How low can the lattice energy of rigid-ion Y₂O₂Te be, over all crystal structures?

Ions are modelled as classical hard spheres with central point charges: Y³⁺ of radius 0.9 Å, O²⁻ of radius 1.4 Å and Te²⁻ of radius 2.2 Å. Two ions that don't overlap have the energy Z_i Z_j/r, with r in Å, so the unit is e²/(4πε₀ Å), about 14.4 eV. The radii only define a model, which needn't reproduce a real compound. Bound E₀, the infimum of the Ewald energy per formula unit over all periodic arrangements with the composition Y₂O₂Te, at any density and with any cell.

Bounds are rounded outwards (lower ones down, upper ones up), and the separate crystals' energies up. Gaps come from the printed bounds, as does the final percentage saved, which is rounded up.

Onsager spreads each charge over its ion's surface. By Newton's theorem no pair energy changes, and the total with the self-energies Z²/(2R) is a nonnegative field energy. So E₀ ≥ −(18/0.9 + 8/1.4 + 4/2.2)/2 ≈ −(20 + 5.7143 + 1.8182)/2 ≥ −13.77. Shells of like sign may overlap, since that only lowers their repulsion. So the cations' shells can grow by δ if the anions' shrink by δ. The best δ solves 18/(0.9 + δ)² = 8/(1.4 − δ)² + 4/(2.2 − δ)², and δ = 0.44 gives E₀ ≥ −(18/1.34 + 8/0.96 + 4/1.76)/2 ≈ −(13.4328 + 8.3333 + 2.2727)/2 ≥ −12.02.

The contact distances are Y–Y 1.8, Y–O 2.3, Y–Te 3.1, O–O 2.8, O–Te 3.6, Te–Te 4.4, and the radius ratios are 0.64 and 0.41. Each structure type (or its antitype) below has its free parameters tuned within a range and is shrunk until ions touch. Only the nearest shells are listed.
type | O around Y | Te around Y | touching, to 0.5% | volume (Å³) | E, at most
La₂O₂S (c/a = 1.53) | 1 at 2.30, 3 at 2.62 | 3 at 3.17, 3 at 5.42 | Y–O, O–Te, Te–Te | 113 | −9.409
The first is P-3m1 with a = 4.400 and c/a = 1.534, Y at (1/3, 2/3, 0.281), O at (1/3, 2/3, 0.622), Te at (0, 0, 0). Separate crystals, (2/3) Y₂O₃ (corundum type, −10.881 each) + (1/3) Y₂Te₃ (corundum type, −7.848 each), give −9.870, which is lower.
The La₂O₂S type lies 2.611 above the better smearing bound. No shells overlap in it, so all of that is field energy.

More generally, replace each pair energy by a smooth h_ij(r) that is no larger beyond contact. If the matrix of Fourier transforms ĥ_ij(k) is positive semidefinite, the sum of h over all pairs and self-pairs is a sum of squares over k, so E₀ ≥ −[2h_YY(0) + 2h_OO(0) + h_TeTe(0)]/2. A semidefinite program takes h_ij as a Gaussian-smoothed pair energy plus a polynomial in r² times a Gaussian, and interval arithmetic verifies it. Its dual is the relaxed optimum, a set of neighbour shells (uncertified, and counted only above 0.02 neighbours) that no crystal need have. Gaps are relative to the best lattice energy found.
method | O touching Y | Te touching Y | h_YY(0), h_OO(0), h_TeTe(0) | lower bound | gap | seconds (per Gaussian width)
ionic radii | – | – | 10.000, 2.857, 1.818 | −13.77 | 40% | –
shifted radii | – | – | 6.716, 4.167, 2.273 | −12.02 | 22% | –
degree 3 | 7.47 | 2.44 | 5.718, 4.237, 2.247 | −11.08 | 12% | 0.4
degree 7 | 5.93 | 2.15 | 5.309, 4.195, 2.267 | −10.638 | 7.8% | 0.8
degree 15 | 5.77 | 2.05 | 5.287, 4.178, 2.254 | −10.592 | 7.3% | 1.1
degree 23 | 5.76 | 2.05 | 5.2825, 4.1793, 2.2550 | −10.590 | 7.3% | 2.2
So −10.590 ≤ E₀ ≤ −9.870.

nearest shells | relaxed optimum | La₂O₂S type
Y around Y | 12.7 at 3.63, 21.7 at 5.87 | 3 at 3.90, 6 at 4.40
O around Y | 5.76 at 2.30, 7.12 at 3.96 | 1 at 2.30, 3 at 2.62
Te around Y | 2.05 at 3.10, 1.53 at 4.86 | 3 at 3.17, 3 at 5.42
O around O | 9.21 at 2.80, 13.5 at 4.35 | 3 at 3.03, 6 at 4.40
Te around O | 3.21 at 3.60, 4 at 5.23 | 3 at 3.60, 3 at 4.91
Te around Te | 3.64 at 6.11, 1.17 at 7.00 | 6 at 4.40, 2 at 6.75
Without the hard cores between like charges, the bound falls to −10.765, and the optimum has O–O pairs at 2.54 and O–Te pairs at 3.51.

So forming Y₂O₂Te from the separate crystals above can save at most 7.3% of their lattice energy.